Magnetization steps of spins 5/2 on an open chain of 7

All 7 sites have spin s = 5/2. H = Σ J Sᵢ·Sⱼ over 6 bonds:
J = 1 on 1–2, 2–3, 3–4, 4–5, 5–6, 6–7
Bound the lowest energy E(S) of each total spin. With M the total Sᶻ, which M are provably the ground state's in H − hM?

Bounds on E(S) are rounded outwards (lower ones down, upper ones up), and the largest ε is rounded up. Gaps, steps and percentages come from the printed numbers.

The polarized state has E(35/2) = 6×6.25 = 37.5. A magnon Σ uᵢS⁻ᵢ lowers this by ε if εuᵢ = Σⱼ J sⱼ(uᵢ − uⱼ). Here Σⱼ J sⱼ is 2.5 on {1,7} and 5 on {2…6}, which leads to ε(ε³ − (25/2)ε² + (75/2)ε − 125/8)(ε³ − (35/2)ε² + (175/2)ε − 875/8) = 0. The largest ε is the top root of ε³ − (35/2)ε² + (175/2)ε − 875/8, just under 9.5049. With each spin split into 2s spins 1/2, magnons are bosons whose hard cores and SᶻSᶻ repulsion (J > 0) only raise the energy, so E(35/2 − k) ≥ 37.5 − 9.5049k, and ε is the saturation field.

For S = 11/2, split H − 2M into solvable pieces, whose minima add up to a lower bound. S(A) sums the spins on the sites A, and a ⊗ b → c gives the sizes of two spins and of their sum. M′ is a piece's own M:
  0.5 S₁·S₂ − M′ is least at 5/2 ⊗ 5/2 → 1: 0.5×(−7.75) − 1×1 = −4.875; likewise S₆·S₇
  0.5 S₃·S₄ − M′ is least at 5/2 ⊗ 5/2 → 1: 0.5×(−7.75) − 1×1 = −4.875; likewise S₄·S₅
  0.5 S₂·S(1,3) − M′ is least at 5/2 ⊗ 5 → 5/2: 0.5×(−15) − 1×(5/2) = −10; likewise S₆·S(5,7)
  0.5 S₃·S(2,4) is least at 5/2 ⊗ 5 → 5/2: 0.5×(−15) = −7.5; likewise S₅·S(4,6)
Bonds in several pieces get their full J: 2×0.5 = 1 on 1–2, 2–3, 3–4 (and bonds equivalent by symmetry). The pieces' fields total 2×1 = 2 on every site. The sum is −2×4.875 − 2×4.875 − 2×10 − 2×7.5 = −54.5, so at M = S, E(S) ≥ −54.5 + 2S.

A moment bound minimizes ⟨H⟩ requiring only ⟨O†O⟩ ≥ 0 for spin polynomials O of a given degree (at degree 3, scalars and vectors on connected sites), and that S² acts as S(S+1) in the moments used. From degree 2 it also uses two facts about a sector's lowest state: ⟨[H, Sᵢ·Sⱼ×Sₖ]⟩ = 0, and ⟨[O, [H, O]]⟩ ≥ 0 for O = Σ c Sᵢ·Sⱼ. At S = 11/2 the sizes are 12 (<0.1 s), 135 (<0.1 s) and 265 (0.1 s) moments. Certified bounds on E(S), with the pieces retuned for each S:
S | multiplets | magnons ≥ | pieces ≥ | degree 1 ≥ | degree 2 ≥ | degree 3 ≥ | trial ≤
33/2 | 6 | 27.995 | 27.500 | 15.578 | 27.868 | 27.995 | 27.996
31/2 | 21 | 18.490 | 17.500 | 7.152 | 18.947 | 19.145 | 19.166
29/2 | 56 | 8.985 | 8.166 | −0.679 | 10.685 | 10.936 | 10.972
27/2 | 126 | −0.520 | −0.500 | −7.929 | 3.048 | 3.334 | 3.383
25/2 | 252 | −10.025 | −8.500 | −14.614 | −3.990 | −3.682 | −3.621
23/2 | 455 | −19.530 | −15.270 | −20.743 | −10.446 | −10.127 | −10.056
21/2 | 750 | −29.035 | −21.750 | −26.328 | −16.334 | −16.010 | −15.932
19/2 | 1140 | −38.540 | −27.577 | −31.377 | −21.663 | −21.344 | −21.261
17/2 | 1610 | −48.045 | −32.864 | −35.899 | −26.444 | −26.136 | −26.051
15/2 | 2121 | −57.549 | −37.167 | −39.904 | −30.683 | −30.396 | −30.311
13/2 | 2604 | −67.054 | −40.938 | −43.399 | −34.388 | −34.129 | −34.048
11/2 | 2975 | −76.559 | −43.500 | −46.396 | −37.566 | −37.345 | −37.269
9/2 | 3150 | −86.064 | −45.000 | −48.905 | −40.225 | −40.047 | −39.983
7/2 | 3060 | −95.569 | −45.000 | −50.936 | −42.369 | −42.243 | −42.195
5/2 | 2666 | −105.074 | −45.000 | −52.501 | −43.974 | −43.919 | −43.910
3/2 | 1974 | −114.579 | −45.000 | −51.108 | −43.011 | −42.920 | −42.880
1/2 | 1050 | −124.084 | −45.000 | −49.532 | −41.951 | −41.825 | −41.780

Relative to the spectrum's width, about 37.5 + 43.91 = 81.41, the worst gaps to the trial energies are 101% for magnons (at S = 1/2), 8.5% for pieces (at S = 13/2), 15% for degree 1 (at S = 33/2), 0.49% for degree 2 (at S = 19/2) and 0.10% for degree 3 (at S = 15/2).

M = S is lowest wherever its trial energy − hS is below the lower bound − hS′ of every other spin S′. That proves these steps below saturation:
  M = 5/2 between h = 0 and −42.243 + 43.91 = 1.667
  M = 7/2 between h = −42.195 + 43.919 = 1.724 and −40.047 + 42.195 = 2.148
  M = 9/2 between h = −39.983 + 42.243 = 2.26 and −37.345 + 39.983 = 2.638
  M = 11/2 between h = −37.269 + 40.047 = 2.778 and −34.129 + 37.269 = 3.14
  M = 13/2 between h = −34.048 + 37.345 = 3.297 and −30.396 + 34.048 = 3.652
  M = 15/2 between h = −30.311 + 34.129 = 3.818 and −26.136 + 30.311 = 4.175
  M = 17/2 between h = −26.051 + 30.396 = 4.345 and −21.344 + 26.051 = 4.707
  M = 19/2 between h = −21.261 + 26.136 = 4.875 and −16.01 + 21.261 = 5.251
  M = 21/2 between h = −15.932 + 21.344 = 5.412 and −10.127 + 15.932 = 5.805
  M = 23/2 between h = −10.056 + 16.01 = 5.954 and −3.682 + 10.056 = 6.374
  M = 25/2 between h = −3.621 + 10.127 = 6.506 and 3.334 + 3.621 = 6.955
  M = 27/2 between h = 3.383 + 3.682 = 7.065 and 10.936 − 3.383 = 7.553
  M = 29/2 between h = 10.972 − 3.334 = 7.638 and 19.145 − 10.972 = 8.173
  M = 31/2 between h = 19.166 − 10.936 = 8.23 and 27.995 − 19.166 = 8.829
  M = 33/2 between h = 27.996 − 19.145 = 8.851 and 37.5 − 27.996 = 9.504
The widest of these, at 1/7 of the full M, spans 18% of the saturation field. With the upper and lower bounds swapped, the same test shows that S = 1/2 and 3/2 are never lowest at any h ≥ 0. The graph is bipartite, so Lieb–Mattis gives S = 5/2 at h = 0 without any numerics.